Temple–Kato bounds from the top down for a well between two plateaus

(a) A particle on the line has H = −d²/dx² + V with V = 36 tanh⁴x + (1/4) tanh²x + (1/4) tanh x (ħ²/2m = 1). E₀ < E₁ < … are its levels. Starting from a crude lower bound on E₂, enclose E₁ and then E₀.
(b) As in (a), with V = 60 tanh⁴x + (1/4) tanh²x + (1/4) tanh x.

Bounds are rounded outwards (lower ones down, upper ones up). Gaps and percentages come from the rounded numbers as printed.

(a) Put t = tanh x ∈ (−1, 1), so that t′ = 1 − t² and V = 36t⁴ + t²/4 + t/4, which tends to 36 on the left and 73/2 on the right.

Let E₂ mean the edge of the continuum if there is no third level. The Rosen–Morse potential V₀ = 30t² has levels eₙ = 30 − (5 − n)² while 5 − n > 0, and a continuum from 30. Since
  V − V₀ + 19/3 = 36t⁴ − 119t²/4 + t/4 + 19/3 = 36(t² − 5/12)² + (1/4)(t + 1/2)² + 1/48 ≥ 0
min–max gives E₂ ≥ 21 − 19/3 = 44/3.

Write η for a state's mean energy and σ² for its variance. For χ = tφ with φ = (sech x)^(7/2), (H − 10)χ = (36t⁵ − 49t³/2 + t²/4 + 5t/2)φ. Averaging over the normalized φ², (n + 7)⟨tⁿ⁺¹⟩ = n⟨tⁿ⁻¹⟩, so ⟨t²⟩ = 1/8, ⟨t³⟩ = 0, ⟨t⁴⟩ = 3/80, ⟨t⁵⟩ = 0, ⟨t⁶⟩ = 1/64, ⟨t⁷⟩ = 0, ⟨t⁸⟩ = 1/128 and ⟨t¹⁰⟩ = 9/2048. Then
  ‖χ‖² = ⟨t²⟩ = 1/8
  (χ, (H − 10)χ) = ⟨36t⁶ − 49t⁴/2 + t³/4 + 5t²/2⟩ = 9/16 − 147/160 + 5/16 = −7/160
  ‖(H − 10)χ‖² = ⟨1296t¹⁰ − 1764t⁸ + 18t⁷ + 3121t⁶/4 − 49t⁵/4 − 1959t⁴/16 + 5t³/4 + 25t²/4⟩ = 729/128 − 441/32 + 3121/256 − 5877/1280 + 25/32 = 189/640
so η₁ = 10 + (−7/160)/(1/8) = 193/20 and σ₁² = (189/640)/(1/8) − (7/20)² = 56/25. As (H − E₁)(H − 44/3) ≥ 0, E₁ ≥ 193/20 − (56/25)/(44/3 − 193/20) = 1583/172 > 9.203.

Now E₁ ≥ 9 serves in Temple's inequality for the lowest level. For ψ = φ = (sech x)^(7/2), (H − 7/2)ψ = (36t⁴ − 31t²/2 + t/4)φ. With ⟨t⟩ = 0 as well,
  (ψ, (H − 7/2)ψ) = ⟨36t⁴ − 31t²/2 + t/4⟩ = 27/20 − 31/16 = −47/80
  ‖(H − 7/2)ψ‖² = ⟨1296t⁸ − 1116t⁶ + 18t⁵ + 961t⁴/4 − 31t³/4 + t²/16⟩ = 81/8 − 279/16 + 2883/320 + 1/128 = 1091/640
so η = 7/2 − 47/80 = 233/80 and σ² = 1091/640 − (47/80)² = 8701/6400. Thus E₀ ≥ 233/80 − (8701/6400)/(9 − 233/80) = 10477/3896 > 2.689.

Since E₀ ≤ 233/80, also (H − 233/80)(H − E₁) ≥ 0, and χ gives Kato's E₁ ≤ 193/20 + (56/25)/(193/20 − 233/80) = 15373/1540 < 9.983.

So 2.689 ≤ E₀ ≤ 2.913, a gap of 7.8% of the zero-point energy (2.88). Numerically (uncertified) E₀ ≈ 2.8562. On the same scale the lower bound misses it by 5.8%, and the upper by 2.0%. The interval 9.203 ≤ E₁ ≤ 9.983, around the numerical 9.5613, is 12% of the numerical spacing.

(b) Put t = tanh x ∈ (−1, 1), so that t′ = 1 − t² and V = 60t⁴ + t²/4 + t/4, which tends to 60 on the left and 121/2 on the right.

The Rosen–Morse potential V₀ = 42t² has levels eₙ = 42 − (6 − n)² while 6 − n > 0, and a continuum from 42. Since
  V − V₀ + 15/2 = 60t⁴ − 167t²/4 + t/4 + 15/2 = 60(t² − 7/20)² + (1/4)(t + 1/2)² + 7/80 ≥ 0
min–max gives E₂ ≥ 26 − 15/2 = 37/2.

For χ = tφ with φ = (sech x)^(9/2), (H − 12)χ = (60t⁵ − 71t³/2 + t²/4 + 7t/2)φ. Averaging over the normalized φ², (n + 9)⟨tⁿ⁺¹⟩ = n⟨tⁿ⁻¹⟩, so ⟨t²⟩ = 1/10, ⟨t³⟩ = 0, ⟨t⁴⟩ = 1/40, ⟨t⁵⟩ = 0, ⟨t⁶⟩ = 1/112, ⟨t⁷⟩ = 0, ⟨t⁸⟩ = 1/256 and ⟨t¹⁰⟩ = 1/512. Then
  ‖χ‖² = ⟨t²⟩ = 1/10
  (χ, (H − 12)χ) = ⟨60t⁶ − 71t⁴/2 + t³/4 + 7t²/2⟩ = 15/28 − 71/80 + 7/20 = −1/560
  ‖(H − 12)χ‖² = ⟨3600t¹⁰ − 4260t⁸ + 30t⁷ + 6721t⁶/4 − 71t⁵/4 − 3975t⁴/16 + 7t³/4 + 49t²/4⟩ = 225/32 − 1065/64 + 6721/448 − 795/128 + 49/40 = 1823/4480
so η₁ = 12 + (−1/560)/(1/10) = 671/56 and σ₁² = (1823/4480)/(1/10) − (1/56)² = 1595/392. As (H − E₁)(H − 37/2) ≥ 0, E₁ ≥ 671/56 − (1595/392)/(37/2 − 671/56) = 6633/584 > 11.357.

Now E₁ ≥ 34/3 serves in Temple's inequality for the lowest level. For ψ = φ = (sech x)^(9/2), (H − 9/2)ψ = (60t⁴ − 49t²/2 + t/4)φ. With ⟨t⟩ = 0 as well,
  (ψ, (H − 9/2)ψ) = ⟨60t⁴ − 49t²/2 + t/4⟩ = 3/2 − 49/20 = −19/20
  ‖(H − 9/2)ψ‖² = ⟨3600t⁸ − 2940t⁶ + 30t⁵ + 2401t⁴/4 − 49t³/4 + t²/16⟩ = 225/16 − 105/4 + 2401/160 + 1/160 = 113/40
so η = 9/2 − 19/20 = 71/20 and σ² = 113/40 − (19/20)² = 769/400. Thus E₀ ≥ 71/20 − (769/400)/(34/3 − 71/20) = 3085/934 > 3.302.

Since E₀ ≤ 71/20, also (H − 71/20)(H − E₁) ≥ 0, and χ gives Kato's E₁ ≤ 671/56 + (1595/392)/(671/56 − 71/20) < 12.465.

So 3.302 ≤ E₀ ≤ 3.550, a gap of 7.1% of the zero-point energy (3.51). Numerically (uncertified) E₀ ≈ 3.4959. On the same scale the lower bound misses it by 5.5%, and the upper by 1.5%. The interval 11.357 ≤ E₁ ≤ 12.465, around the numerical 11.8645, is 13% of the numerical spacing.